Quantum free energy of scalar vibrations on the bilayer trellis lattice at T = 1/2

The infinite bilayer trellis lattice has sites A, B, C and D in each cell (r₁,r₂). The bonds are A–A(1,0), A–B, A–C, A–C(−1,0), A–C(0,−1), B–B(1,0), B–D, B–D(−1,0), B–D(0,−1), C–C(1,0), C–D, D–D(1,0) and their translates, where a bare letter means cell 0. Each site has one displacement u, with mass 4 on A and 1 on B, C, D. Bonds have energy ½κ(u − u′)², with κ = 1 on every bond. With ħ and Boltzmann's constant 1, bound W, the excess of the quantum over the classical free energy per mode.

Bounds are rounded outwards (lower ones down, upper ones up), and the gaps between them come from the printed numbers. The factor by which the site weights grow is rounded up to a multiple of 1/2.

W is the mean of g = T ln(sinh y/y), y = √x, over the eigenvalues x = ω² of D, the matrix of force constants with each row divided by the mass of its site. As a sum of T ln(1 + x/ν²) over Matsubara frequencies ν, g(x) has derivatives of alternating sign. The absolute entries of D map the site weights (1, 7, 3, 7) to (6, 78, 34, 80), at most 23/2 times as much, so x ≤ 23/2.

Site A has two springs to mass 4 and four springs to mass 1, so Dᵢᵢ = 3/2 and (D²)ᵢᵢ = (3/2)² + 2×1/16 + 4×1/4 = 27/8.
Site B has one spring to mass 4 and five springs to mass 1, so Dᵢᵢ = 6 and (D²)ᵢᵢ = 6² + 1/4 + 5×1 = 165/4.
Site C has three springs to mass 4 and three springs to mass 1, so Dᵢᵢ = 6 and (D²)ᵢᵢ = 6² + 3×1/4 + 3×1 = 159/4.
Site D has six springs to mass 1, so Dᵢᵢ = 6 and (D²)ᵢᵢ = 6² + 6×1 = 42.

For k = 0, 1, …, the moments mₖ = ⟨xᵏ⟩ begin 1, 39/8, 1011/32, 14601/64, 892355/512, 14153887/1024, 461795007/4096. The means of (23/2 − x)xᵏ begin 53/8, 783/32, 2163/16, 450937/512, 3185139/512, 189283795/4096.

A Gauss, Radau or Lobatto rule replaces the spectrum by a few weighted nodes with the same moments up to order K, fixing none, one or both ends of x's range as nodes. The others are the roots of a polynomial that is orthogonal under the weight which vanishes at those ends. The rule integrates a Hermite interpolant of g, whose remainder has one sign, so rules with a node at 0 give lower bounds and the others upper bounds.
K = 1: Lobatto gives (53/92) g(0) + (39/92) g(23/2), so W ≥ 0.312.
   Gauss gives g(39/8), so W ≤ 0.356.
K = 2: Radau gives (167/674) g(0) + (507/674) g(337/52), so W ≥ 0.3430.
   Radau gives 0.8486 g(783/212) + (501/3310) g(23/2) ≈ 0.2350 + 0.1117, so W ≤ 0.3467.
K = 3: Lobatto gives 0.1910 g(0) + 0.7412 g(1442/261) + 0.06782 g(23/2) ≈ 0 + 0.29411 + 0.05004, so W ≥ 0.34415.
   Gauss, from the roots of 2672x² − 25300x + 38919, gives 0.474884 g(1.93287) + 0.5251156 g(7.535697) ≈ 0.0720914 + 0.2725387, so W ≤ 0.34464.
K = 4: Radau, from the roots of 622704x² − 7038164x + 16471367, gives 0.1113 g(0) + 0.4757328 g(3.309126) + 0.412930 g(7.99346) ≈ 0 + 0.119161 + 0.225316, so W ≥ 0.344477.
   Radau, from the roots of 4864368x² − 41402516x + 53655255, gives 0.4050857 g(1.594742) + 0.5700020 g(6.916645) + 0.0249123 g(23/2) ≈ 0.0512313 + 0.2749204 + 0.0183817, so W ≤ 0.344534.

Gaps are relative to the last row's midpoint, W ≈ 0.345.
K | W ≥ | W ≤ | gap/W
5 | 0.3444988 | 0.3445077 | 0.0026%
6 | 0.3445049 | 0.3445061 | 0.00035%
7 | 0.34450524 | 0.34450542 | 5.2×10⁻⁵%
These rules and 20 exact moments took 0.1 s. The Wigner–Kirkwood series begins 13/32 − 337/3840 + 4867/120960 − 178471/7741440 ≈ 0.3357. At K = 6, knowing only x ≤ 23 gives W ≤ 0.3445067, and having no ceiling W ≤ 0.3445077, which multiply the gap by 1.5 and 2.3.

Doubling the mass of every B changes the moments to 1, 33/8, 757/32, 5025/32, 576655/512, …, and K = 7 then gives 0.29635609 ≤ W′ ≤ 0.29635624. The reduced isotopic partition-function ratio r per B has ln r = 4(W − W′)/T, so 0.3851920 ≤ ln r ≤ 0.3851947, where Bigeleisen and Mayer's first-order formula gives 0.500.